Size consistency of a 2-RDM bound: 5 electrons in 4 orbitals of CH₃O···H···SCH₃ with H1 2.25 Å from O and 1.34 Å from S, far from one C–F σ bond and one C–S σ bond of the molecule CSC=CF with its C4–F bond stretched to 3.25 Å

A. The reacting complex CH₃O···H···SCH₃, with H1 2.25 Å from O and 1.34 Å from S, in a straight line. Its heavy atoms lie in the xy plane. We keep 5 electrons in 4 localized ROHF/6-31G* orbitals of the doublet, and freeze the other 38. Filled in the mean field: 1 = σ(H1–S), 2 = pz(S). Half filled: 3 = p(O). Empty: 4 = σ*(H1–S).

B. The molecule C₃H₅FS (SMILES CSC=CF, with its heavy atoms numbered from the left), with its C4–F bond stretched from 1.35 to 3.25 Å. Bond lengths in Å: S–C3 1.75. We keep 4 electrons in 4 atom-centred combinations of RHF/6-31G orbitals, and freeze the other 44. They are 5 = sp(S→C3), 6 = sp(C3→S), 7 = p(C4→F), 8 = p(F→C4).

H = Σ h_pq E_pq + ½ Σ (pq|rs)(E_pq E_rs − δ_qr E_ps), where E_pq = a_p†a_q + b_p†b_q, and a and b annihilate up and down electrons. Our bounds are for this finite model, defined by these rounded integrals, with h_pq = h_qp, (pq|rs) = (qp|rs) = (rs|pq) and all others zero. All energies are in millihartree.
h11 = −2288, h22 = −1727, h33 = −1303, h44 = −1500, h55 = −1169, h66 = −1440, h77 = −1000, h88 = −1255, h13 = 25, h14 = 33, h34 = −45, h56 = −399, h57 = 15, h67 = 136, h68 = −8, h78 = −29
(11|11) = 633, (11|22) = 392, (11|33) = 205, (11|44) = 549, (22|22) = 464, (22|33) = 146, (22|44) = 379, (33|33) = 768, (33|44) = 209, (44|44) = 532, (55|55) = 576, (55|66) = 415, (55|77) = 200, (55|88) = 99, (66|66) = 791, (66|77) = 308, (66|88) = 127, (77|77) = 633, (77|88) = 193, (88|88) = 834
(12|12) = 26, (13|13) = 3, (14|14) = 134, (24|24) = 20, (34|34) = 5, (56|56) = 14, (67|67) = 2, (78|78) = 2
(11|13) = −20, (11|14) = 45, (11|34) = 12, (22|13) = −15, (22|14) = −69, (22|34) = 13, (33|13) = 23, (33|14) = 40, (33|34) = −42, (44|13) = −14, (44|14) = 57, (44|34) = 12, (55|56) = 25, (55|57) = −4, (55|68) = 1, (55|78) = −3, (66|56) = 25, (66|57) = −6, (66|58) = 1, (66|67) = 9, (66|68) = −1, (66|78) = −7, (77|56) = 2, (77|57) = −3, (77|58) = 1, (77|67) = 10, (77|68) = −3, (77|78) = −14, (88|56) = 1, (88|57) = 1, (88|58) = −3, (88|67) = 1, (88|68) = −2, (88|78) = −7
(12|23) = −1, (12|24) = −19, (13|14) = 6, (13|34) = −2, (14|34) = −5, (23|24) = 1, (56|57) = −1, (67|78) = −1

A and B are so far apart that they don't interact, but we treat them as one system, with one electron added, so N = 10. Does the error of a lower bound add over the two, and how cheaply can we bound the energy E of the lowest singlet to within 0.15, using no density matrix that covers a whole molecule? The variational 2-RDM (two-electron reduced density matrix) lower bound, or bootstrap, is a semidefinite program. Its unknowns are the one- and two-body moments (expectation values), and it minimizes ⟨H⟩ under conditions that the true state meets. The moments that it finds, the minimizer, need not be those of any state. They can be taken real, and averaged over spin rotations, the changes of orbitals' signs that leave H unchanged and a common phase of A's orbitals. We start with the sum rules ⟨N⟩ = 10, ⟨E_pq N⟩ = 10⟨E_pq⟩ and ⟨S²⟩ = 0, and with ⟨O†O⟩ ≥ 0 for every O that removes two electrons (the P condition), adds two (Q) or moves one (G). At each step we try further conditions, going on to larger ones, up to a limit, if none gains much. We shortlist them by their results, and from that list keep the cheapest that meets the target, or else the cheapest that gains at least half as much as the best.

For orbital 1, say, n1 = E11, m1 = 2 − n1, q1 = n1 − 1, S1 is its spin, and z1, s1 and d1 project on zero, single and double occupation. A configuration lists the number of electrons in each orbital. The upper bound comes from a trial state, here the lowest singlet eigenvector, at −10217.872. Its main configurations, with their weights rounded down, are 22101112 51.5%, 22102012 18.3%, 22100212 17.1%, 22101202 3.7%, 22102102 2.7%, 22101121 1.8%. Numbers are computed in floating point unless they are called proved. Proved bounds are rounded outwards. Unproved energies and gains can be off by 1 in their last digit, as we round them so that they add up. Working uses the printed numbers, an expectation value given without working uses the unrounded moments, and a 0 may be a small number rounded.

The best way to share the electrons is A with 5 electrons and spin ½, at −6033.781, and B with 5 electrons and spin ½, at −4184.091. On each alone, P, Q and G leave gaps of 0.051 and 0.554, which add up to 0.605. H has no terms that link A and B, so equally good minimizers can differ in the moments that do, and a difference or violation there may cost no energy.

Step 1. P, Q and G give −10219.474, which leaves a gap of 1.602. We show a few of the moments, rounded, in units of 10⁻⁴. We mostly pick ones that differ a lot from the trial state's, or that a test below depends on.
moment | meaning | trial state | minimizer
d4 | σ*(H1–S) of A doubly occupied | 87 | 96
q3 | excess electrons in p(O) of A | 0 | 88
s3 | p(O) of A singly occupied | 9999 | 9911
s6 | sp(C3→S) of B singly occupied | 5772 | 5819
q3n4 | excess electrons in p(O) of A times electrons in σ*(H1–S) of A | 0 | −30
S3·S4 | spin correlation of p(O) of A and σ*(H1–S) of A | 0 | −53
E76 | an electron from sp(C3→S) of B to p(C4→F) of B | −2954 | −2997
Against the trial state, the minimizer changes the terms of H that move no electrons by +0.80. Among the others, it saves most on moving an electron from sp(C3→S) of B to p(C4→F) of B (−1.27), then an electron from p(F→C4) of B to p(C4→F) of B (−1.17), then an electron from p(O) of A to σ*(H1–S) of A (−1.15).

From the trial state to the minimizer, A's mean number of electrons goes 5.0000 → 5.0100, its variance 0.0000 → 0.0039 and its squared spin 0.7500 → 0.7366. A's energy changes by +0.44365, and B's by −2.04524.

At each step we separately build a bound on each molecule's own energy, and may reserve a numbered test for one of them, even if other kinds of test promise more. To find the other numbered tests, we scan thousands of simple inequalities at the minimizer, and pick a few that it breaks, favouring short ones with a large estimated gain.

(1) An odd number of electrons in σ(H1–S) of A, p(O) of A and σ*(H1–S) of A leaves a net spin. With Y = m1 − q3 − n4 and T = S1 + S3 + S4, Y + 2Tz is odd, so its square is at least 1, and averaging over rotations gives 3Y² + 4T² ≥ 3.
⟨Y²⟩ = ⟨1 + m1 + n4 + 2 z1 − s3 + 2 d4 − 2 m1q3 − 2 m1n4 + 2 q3n4⟩ = 10000 + 182 + 201 + 2(89) − 9911 + 2(96) − 2(6) − 2(360) + 2(−30) = 50
⟨T²⟩ = ⟨¾ s1 + ¾ s3 + ¾ s4 + 2 S1·S3 + 2 S1·S4 + 2 S3·S4⟩ = ¾(3) + ¾(9911) + ¾(9) + 2(15) + 2(0) + 2(−53) ≈ 7366
⟨3Y² + 4T² − 3⟩ = 3(50) + 4(7366) − 30000 = −386, which is impossible. The trial state gives 33.

(2) W = 2 S3·S4 + S4·S8 vanishes unless σ*(H1–S) of A has an unpaired electron. If only orbital 3 has one too, W ≥ −3/2, and if only 8 has, W ≥ −¾. If both have, W is ¾ in the quartet and −¾ ± ½√3 in the doublets. So, rounding down, W ≥ −(13/8) s4.
⟨(13/8) s4 + 2 S3·S4 + S4·S8⟩ = (13/8)(9) + 2(−53) + 3 ≈ −88, which is impossible. The trial state gives 1.

(3) Let F be the part of H on molecule B.
Diagonalizing it for each number of electrons and spin that can occur there, and rounding down to eighths, shows that F is at least: (0, 0) 0, (1, ½) −1745.125, (2, 0) −2887, (2, 1) −2883.25, (3, ½) −3898.375, (3, 3/2) −3440.25, (4, 0) −4202.5, (4, 1) −4168.875, (4, 2) −3540, (5, ½) −4184.125, (5, 3/2) −3748.875, (6, 0) −3798.25, (6, 1) −3644.375, (7, ½) −2906, (8, 0) −1562.
With X = n5 + n6 + n7 + n8 − 5, it follows that F ≥ L = −4184.5 + 18 X. This is a subsystem constraint.
As plain numbers, the minimizer has ⟨F⟩ = −4186.14 and ⟨X⟩ = −0.01, so ⟨F − L⟩ = −4186.14 + 4184.5 − 18(−0.01) = −1.46, which is impossible. The trial state gives 0.41. Mixing in 1.46/1.87 ≈ 78% of the trial state would repair it, so alone it can close at most that much of the gap.

Erdahl's T1 condition is ⟨O†O + OO†⟩ ≥ 0 for any sum O of products of three annihilators. The three-body terms cancel. T2 is like T1, but for products of a creator followed by two annihilators. Braces limit O to some orbitals. Three sets in braces give the orbitals for each of O's three factors. Doublet or quartet limits O to that spin. We can ask that a few orbitals have a positive reduced density matrix, with only the electron numbers and spins that the other orbitals can complete. Its higher moments are new unknowns, shared with any other condition on those orbitals.
A condition's cost is its number of Lagrange multipliers: one for an equation or inequality, and r(r + 1)/2 for each spin block with r rows, which makes 6304 for P, Q and G. Its least eigenvalue is that of its matrix at the current minimizer, in the moments' units, with a row for each distinct product of operators. Its gain is the rise in the bound when we add it and solve again. A density matrix has a row for each allowed state. Higher moments are chosen to make the least eigenvalue as large as possible, even where kept conditions share them.
We usually include T1 or T2 on one whole molecule, drawn at random. To search for good orbitals for another condition, we estimate the gains of many choices, solve with up to three of the most promising, and list the best. Other candidates may just take the orbitals of a numbered test. In all we solve with 13 conditions, and list 8.
condition | cost | least eigenvalue | gain
(3) alone | 1 | – | 0.952
(2) alone | 1 | – | 0.131
quartet T2 on {3,4}†{1,4,7}{3,4,7} | 78 | −31 | 0.202
density matrix of {1,3,4} | 105 | −2.3 | 0.672
T1 on {1,2,3,4} | 220 | −35 | 0.572
T1 on {1,3}{3,4}{3,4,6,7} | 238 | −34 | 0.543
quartet T2 on {5,6,7,8} | 300 | −22 | 0.553
(2) for every choice of orbitals | 336 | – | 0.170
We keep (3) alone, and the gap falls to 0.650.

Step 2.
moment | meaning | trial state | minimizer
S3·S4 | spin correlation of p(O) of A and σ*(H1–S) of A | 0 | −51
S3·S6 | spin correlation of p(O) of A and sp(C3→S) of B | 212 | 324
S4·S7 | spin correlation of σ*(H1–S) of A and p(C4→F) of B | 0 | 39
S6·S7 | spin correlation of sp(C3→S) of B and p(C4→F) of B | −564 | −708
E76 | an electron from sp(C3→S) of B to p(C4→F) of B | −2954 | −3031

A's mean number of electrons goes 5.0000 → 5.0024, its variance 0.0000 → 0.0014 and its squared spin 0.7500 → 0.7377. A's energy changes by −0.198, and B's by −0.452.

(4) The spin of p(C4→F) of B can couple to σ*(H1–S) of A only while that holds one electron, and S4·S7 is −¾ in a singlet and ¼ in a triplet. So S4·S7 ≤ ¼ s4.
⟨¼ s4 − S4·S7⟩ = ¼(1) − 39 ≈ −39, which is impossible. The trial state gives 0.6.

(5) The spin of σ*(H1–S) of A can't pair fully with p(O) of A, sp(C3→S) of B and p(F→C4) of B at once. They have spin j ≤ 3/2, and its product with a spin ½ is at least −(j + 1)/2. So S4·(S3 + S6 + S8) ≥ −(5/4) s4.
⟨(5/4) s4 + S3·S4 + S4·S6 + S4·S8⟩ = (5/4)(1) + (−51) + 0 + 3 ≈ −47, which is impossible. The trial state gives 0.9.

We solve with 13 conditions, and list 10.
condition | cost | least eigenvalue | gain
(4) alone | 1 | – | 0.082
(5) alone | 1 | – | 0.086
T1 on {1}{4}{3,5,7} | 27 | −38 | 0.098
(4) for every choice of orbitals | 56 | – | 0.097
density matrix of {1,3,4} | 105 | −2.1 | 0.236
density matrix of {3,4,7} | 105 | −4.9 | 0.203
quartet T2 on {3,4,7}†{1,4,5}{3,4,5} | 171 | −34 | 0.111
T1 on {5,6,7,8} | 220 | −18 | 0.224
quartet T2 on {1,2,3,4} | 300 | −34 | 0.125
density matrices of {2,3,4}, {3,4,7} and {4,5,7} | 315 | −5.3 | 0.209
We keep the density matrix of {1,3,4}, and the gap falls to 0.414.

Step 3.
moment | meaning | trial state | minimizer
S3·S5 | spin correlation of p(O) of A and sp(S→C3) of B | −945 | −1012
S3·S6 | spin correlation of p(O) of A and sp(C3→S) of B | 212 | 261
S6·S7 | spin correlation of sp(C3→S) of B and p(C4→F) of B | −564 | −633
E76 | an electron from sp(C3→S) of B to p(C4→F) of B | −2954 | −3002
E78 | an electron from p(F→C4) of B to p(C4→F) of B | 1971 | 2008

A's mean number of electrons goes 5.0000 → 5.0000, its variance 0.0000 → 0.0000 and its squared spin 0.7500 → 0.7498. A's energy changes by −0.005, and B's by −0.409.

We solve with 8 conditions, and list 5.
condition | cost | least eigenvalue | gain
density matrix of {5,6,7} | 105 | −3.1 | 0.057
T1 on {5,7}{6,8}{5,6,7} | 115 | −23 | 0.160
quartet T1 on {1,2,3,4,5,8} | 210 | −0.01 | 0.000
T1 on {5,6,7,8} | 220 | −28 | 0.309
quartet T2 on {5,6,7}†{3,5,8}{5,6,7,8} | 378 | −28 | 0.022
The last addition has raised the gain of T1 on {5,6,7,8} from 0.224 to 0.309. We keep T1 on {5,6,7,8}, and the gap falls to 0.105.

In place of our additions, the density matrices of {1,2,3,4} and {5,6,7,8} would treat each molecule exactly, cost 1804 and leave 0.000. Since H conserves A's number of electrons, we could also fix it with further sum rules, and take the least of the bounds for all possible numbers. For those nearest the trial state's, P, Q and G alone then give −9481.112 for 4, −10218.600 for 5 and −10089.636 for 6.

T2′ extends T2 by letting each of its two squares add its own single annihilators, on any of the same orbitals, to O.
Our three additions cost 326, and meet the target. Leaving out each addition in turn would lose 0.000, 0.321 and 0.309. So (3), the costliest that the target can spare, could now be dropped, which would save 1 and leave a gap of 0.105. For comparison, P, Q and G would leave 0.145 with all of T1 at a cost of 15792, or 0.003 with all of T2′ at a cost of 164856.

For the conditions that we kept, the Lagrange multipliers write H as a constant plus terms with nonnegative expectation values (a sum-of-squares certificate, too long to print). Rounding them and the trial state, checking in exact arithmetic and rounding the result outwards proves −10217.978 ≤ E ≤ −10217.871.
Evaluating the certificate in the trial state shows where the remaining gap is, rounded so as to add up: 0.005 in P, 0.016 in Q, 0.039 in G and 0.045 in T1 on {5,6,7,8}. The other conditions have under 0.001 each.